Replacing the long-range repulsion in an 11-dot piece of the triangular lattice by a short-range lower bound

The dots, with one orbital each, lie on a triangular grid:

   1       2   3
 4   5   6   7
       8   9  10
            11

The 18 nearest-neighbour bonds are 2–3, 4–5–6–7, 8–9–10–11, 1–4, 1–5, 2–6, 2–7, 3–7, 5–8, 6–8, 6–9, 7–9, 7–10 and 9–11. The Hamiltonian is H = −t Σ hᵢⱼ + U Σ nᵢ↑nᵢ↓ + Σ Vᵢⱼnᵢnⱼ, where hᵢⱼ = Σσ (c†ᵢσ cⱼσ + h.c.) hops along a bond. Here t = 1 and U = 4, so energies are in units of t. The last sum has each pair of dots once. At r spacings apart, Vᵢⱼ is 2/r rounded to 0.01.

E₀ is the lowest energy of this finite extended Hubbard model with three electrons. How much of the repulsion can a short-range model keep, while staying below it as an operator?

Bounds are rounded outwards (lower ones down, upper ones up), and the uniform repulsion W is rounded down. Errors come from the printed numbers.

Up to one-body terms the repulsion is ½Σᵢⱼ Vᵢⱼnᵢnⱼ, with Vᵢᵢ = U. Some of its rows are:
dot 1: 4.00, 1.00, 0.67, 2.00, 2.00, 1.15, 0.76, 1.00, 0.76, 0.58, 0.55
dot 2: 1.00, 4.00, 2.00, 0.76, 1.15, 2.00, 2.00, 1.00, 1.15, 1.00, 0.76
dot 3: 0.67, 2.00, 4.00, 0.55, 0.76, 1.15, 2.00, 0.76, 1.00, 1.15, 0.76
dot 4: 2.00, 0.76, 0.55, 4.00, 2.00, 1.00, 0.67, 1.15, 0.76, 0.55, 0.58
dot 5: 2.00, 1.15, 0.76, 2.00, 4.00, 2.00, 1.00, 2.00, 1.15, 0.76, 0.76
dot 6: 1.15, 2.00, 1.15, 1.00, 2.00, 4.00, 2.00, 2.00, 2.00, 1.15, 1.00

Put xᵢ = nᵢ − ρᵢ, with ρ = (0.33, 0.21, 0.15, 0.35, 0.31, 0.29, 0.4, 0.16, 0.38, 0.26, 0.16) rounded from the density of H's numerical ground state and adjusted so that Σxᵢ = 0; all eigenvalues below are on such neutral vectors. If V − W is positive semidefinite on them, dropping ½x·(V − W)x can only lower the energy. This is Onsager's argument, and it leaves the repulsion W and a one-body potential. The simpler model's ground state, tried in the full H, also gives an upper bound. A uniform on-site W can be as large as V's least eigenvalue, 1.240, whose charge pattern is (0.12, −0.29, 0.12, 0.12, −0.51, 0.58, −0.08, 0.18, −0.47, 0.13, 0.09). With W = 1.24, the dropped term's mean in H's numerical ground state is spread over V's eigenvectors as follows.

eigenvalue v | ⟨x²⟩ along it | ½(v − 1.24)⟨x²⟩
1.240 | 0.3000 | 0.000
1.304 | 0.3111 | 0.010
1.583 | 0.2236 | 0.038
1.851 | 0.3106 | 0.095
1.942 | 0.3096 | 0.109
2.211 | 0.2222 | 0.108
2.361 | 0.2063 | 0.116
3.765 | 0.1806 | 0.228
4.775 | 0.1622 | 0.287
6.349 | 0.0606 | 0.155

A small semidefinite program then chooses, for each of two ranges, a W that is positive semidefinite on neutral vectors and makes that mean nearly least, and V − W ⪰ 0 is checked exactly after rounding. The table has each entry where some W isn't 0.

dot or pair | V | W on-site | W up to one bond
1 | 4.00 | 1.77 | 2.88
2 | 4.00 | 1.55 | 2.69
3 | 4.00 | 1.85 | 2.77
4 | 4.00 | 2.05 | 3.04
5 | 4.00 | 1.19 | 2.54
6 | 4.00 | 0.90 | 2.51
7 | 4.00 | 0.99 | 2.53
8 | 4.00 | 1.43 | 2.34
9 | 4.00 | 1.24 | 2.62
10 | 4.00 | 1.78 | 2.67
11 | 4.00 | 1.41 | 2.85
1–4 | 2.00 | 0 | 1.10
1–5 | 2.00 | 0 | 0.87
2–3 | 2.00 | 0 | 0.93
2–6 | 2.00 | 0 | 0.64
2–7 | 2.00 | 0 | 0.80
3–7 | 2.00 | 0 | 0.82
4–5 | 2.00 | 0 | 0.90
5–6 | 2.00 | 0 | 0.67
5–8 | 2.00 | 0 | 0.61
6–7 | 2.00 | 0 | 0.67
6–8 | 2.00 | 0 | 0.71
6–9 | 2.00 | 0 | 0.69
7–9 | 2.00 | 0 | 0.65
7–10 | 2.00 | 0 | 0.66
8–9 | 2.00 | 0 | 0.71
9–10 | 2.00 | 0 | 0.82
9–11 | 2.00 | 0 | 0.94
10–11 | 2.00 | 0 | 0.90

Each interacting model's energy is certified by Cholesky factorization in every spin sector, in about 0.04 s. The best determinant found gives −5.698, which is 0.125 above the last row's upper bound. Errors are measured from that bound, as shares of this correlation energy.

W | largest eigenvalue of V − W | dropped term's mean in H's state | Σ⟨nᵢ↑nᵢ↓⟩ in the simpler model | E₀ ≥ | E₀ ≤ | lower bound's error
none (Hartree) | 6.35 | 2.563 | 0.16 | −8.561 | −5.576 | 2190%
uniform on-site | 5.11 | 1.146 | 0.12 | −7.052 | −5.720 | 983%
on-site | 4.77 | 0.928 | 0.13 | −6.832 | −5.725 | 807%
up to one bond | 1.67 | 0.214 | 0.10 | −6.043 | −5.818 | 176%
all of V | 0.00 | 0.000 | 0.09 | −5.824 | −5.823 | –

Cutting V off in the fluctuations x, while keeping the one-body potential, isn't safe. Taking U alone or U and the bonds' Vᵢⱼ as W leaves least eigenvalues of −2.76 and −2.81 in V − W, and gives energies of about −3.863 and −5.592, both above E₀.